Ground-state positivity for seven Pauli strings on four qubits

Each site has a spin ½ with Pauli matrices X, Y, Z, and a string is a product of these. Without a trial state, bound ⟨O⟩ from below in every ground state, for
  (a) H = −2Z₂ + 2Z₃ − 2X₁X₄ + 2Z₁X₄ + 2Z₂Y₄ − 2Y₂Y₄ + Y₃X₄
    O = X₁X₄
  (b) H = 3Z₂ + Z₃ − 2X₁X₄ + 3Z₁X₄ − 2Z₂Y₄ + 2Y₂Y₄ − 2Y₃X₄
    O = Z₂Y₄
  (c) H = −2Z₂ − 3Z₃ + 3X₁X₄ − 3Z₁X₄ − Z₂Y₄ − 3Y₂Y₄ + Y₃X₄
    O = −X₁X₄

Lower bounds are rounded down. Percentages come from the rounded numbers as printed.

(a) No operator A can lower a ground state's energy E₀, so ⟨A†[H, A]⟩ = ⟨A†(H − E₀)A⟩ ≥ 0. Write Re for the Hermitian part. Squares have nonnegative means in any state. A commutator with H has mean 0 in any eigenstate. Take
  A₁ = 2Y₁ + iZ₁X₄ + iX₁X₄
    [H, A₁] = −8iZ₁X₄ − 8Y₁ − 8iX₁X₄ + 4Z₁Z₂Z₄ + 4X₁Z₂Z₄ − 4Z₁Y₂Z₄ − 4X₁Y₂Z₄
    Re(A₁†[H, A₁]) = −32 + 24X₁X₄ − 24Z₁X₄ − 8Z₂Y₄ + 8Y₂Y₄
  A₂ = 2Z₁ − iY₁X₄ + X₄ + Z₁Z₂Y₄ − Z₁Y₂Y₄
    A₂†A₂ = 8 − 4X₁X₄ + 4Z₁X₄ + 4Z₂Y₄ − 4Y₂Y₄
  i[H, Y₁]/2 = 2Z₁X₄ + 2X₁X₄, whose mean is 0
Let W = Re(A₁†[H, A₁]) + 2A₂†A₂ + 8(i[H, Y₁]/2), and compare it with O term by term:
operator | coefficient in W | in 32·O
X₁X₄ | 24 + 2·(−4) + 8·2 = 32 | 32
Z₁X₄ | −24 + 2·4 + 8·2 = 0 | 0
Z₂Y₄ | −8 + 2·4 = 0 | 0
Y₂Y₄ | 8 + 2·(−4) = 0 | 0
1 | −32 + 2·8 = −16 | 0
So 32·O = W + 16. As ⟨W⟩ ≥ 0, ⟨O⟩ ≥ 1/2 = 0.5.

Numerically (uncertified) the least mean is 0.556, of which the bound proves 90%.

(b) Take
  A₁ = Y₂Y₄ + 3Y₂ + iX₁X₂X₄ − 2iZ₁X₂X₄
    [H, A₁] = 6iX₂Y₄ − 14iX₂ − 6X₁Y₂X₄ + 12Z₁Y₂X₄ − 4iX₁Y₂Z₄ + 2Y₁X₂ + 6iZ₁Y₂Z₄ − 4iY₂Y₃Z₄
    Re(A₁†[H, A₁]) = −66Z₂ − 12Z₂Y₄ − 24X₁X₄ + 60Z₁X₄ + 4Y₃X₄ − 4X₁Z₂Y₃Y₄ + 8Z₁Z₂Y₃Y₄
  A₂ = Z₄ + 4iZ₂X₄
    [H, A₂] = 4iX₁Y₄ − 6iZ₁Y₄ − 4iZ₂X₄ − 16Z₄ + 4iY₂X₄ + 4iY₃Y₄
    Re(A₂†[H, A₂]) = −32 + 4X₁X₄ − 6Z₁X₄ + 68Z₂Y₄ − 4Y₂Y₄ + 4Y₃X₄
  i[H, X₁Z₂Z₄]/2 = −2Z₂Y₄ + 2X₁X₄ − 2X₁Z₂Y₃Y₄, whose mean is 0
  i[H, Z₁Z₂Z₄]/2 = 3Z₂Y₄ + 2Z₁X₄ − 2Z₁Z₂Y₃Y₄, whose mean is 0
Let W = Re(A₁†[H, A₁]) + 14Re(A₂†[H, A₂]) − 4(i[H, X₁Z₂Z₄]/2) + 4(i[H, Z₁Z₂Z₄]/2):
operator | in W | in 960·O
Z₂Y₄ | −12 + 14·68 − 4·(−2) + 4·3 = 960 | 960
Z₂ | −66 | 0
X₁X₄ | −24 + 14·4 − 4·2 = 24 | 0
Z₁X₄ | 60 + 14·(−6) + 4·2 = −16 | 0
Y₃X₄ | 4 + 14·4 = 60 | 0
X₁Z₂Y₃Y₄ | −4 − 4·(−2) = 4 | 0
Z₁Z₂Y₃Y₄ | 8 + 4·(−2) = 0 | 0
Y₂Y₄ | 14·(−4) = −56 | 0
1 | 14·(−32) = −448 | 0
So 960·O = W + 448 + 66Z₂ − 24X₁X₄ + 16Z₁X₄ − 60Y₃X₄ − 4X₁Z₂Y₃Y₄ + 56Y₂Y₄. As ⟨W⟩ ≥ 0 and no string's mean exceeds 1 in size, ⟨O⟩ ≥ (448 − 66 − 24 − 16 − 60 − 4 − 56)/960 = 37/160 ≥ 0.2312.

Numerically the least mean is 0.352, of which the bound proves 66%.

(c) Take
  A₁ = 9Z₁ + 5iY₁X₄
    [H, A₁] = −54iY₁X₄ − 30Z₁ − 30X₁ − 10Y₁Z₂Z₄ − 30Y₁Y₂Z₄
    Re(A₁†[H, A₁]) = −540 − 636X₁X₄ + 150Z₁X₄ + 50Z₂Y₄ + 150Y₂Y₄
  A₂ = 3 + 5X₁X₄ + 3iY₁ − iX₁Z₂Z₄ − 3iX₁Y₂Z₄
    A₂†A₂ = 53 + 30X₁X₄ − 30Z₁X₄ − 10Z₂Y₄ − 30Y₂Y₄
Let W = Re(A₁†[H, A₁]) + 5A₂†A₂:
operator | in W | in 486·O
X₁X₄ | −636 + 5·30 = −486 | −486
Z₁X₄ | 150 + 5·(−30) = 0 | 0
Z₂Y₄ | 50 + 5·(−10) = 0 | 0
Y₂Y₄ | 150 + 5·(−30) = 0 | 0
1 | −540 + 5·53 = −275 | 0
So 486·O = W + 275. Thus ⟨O⟩ ≥ 275/486 ≥ 0.5658.

Numerically the least mean is 0.626, of which the bound proves 90%.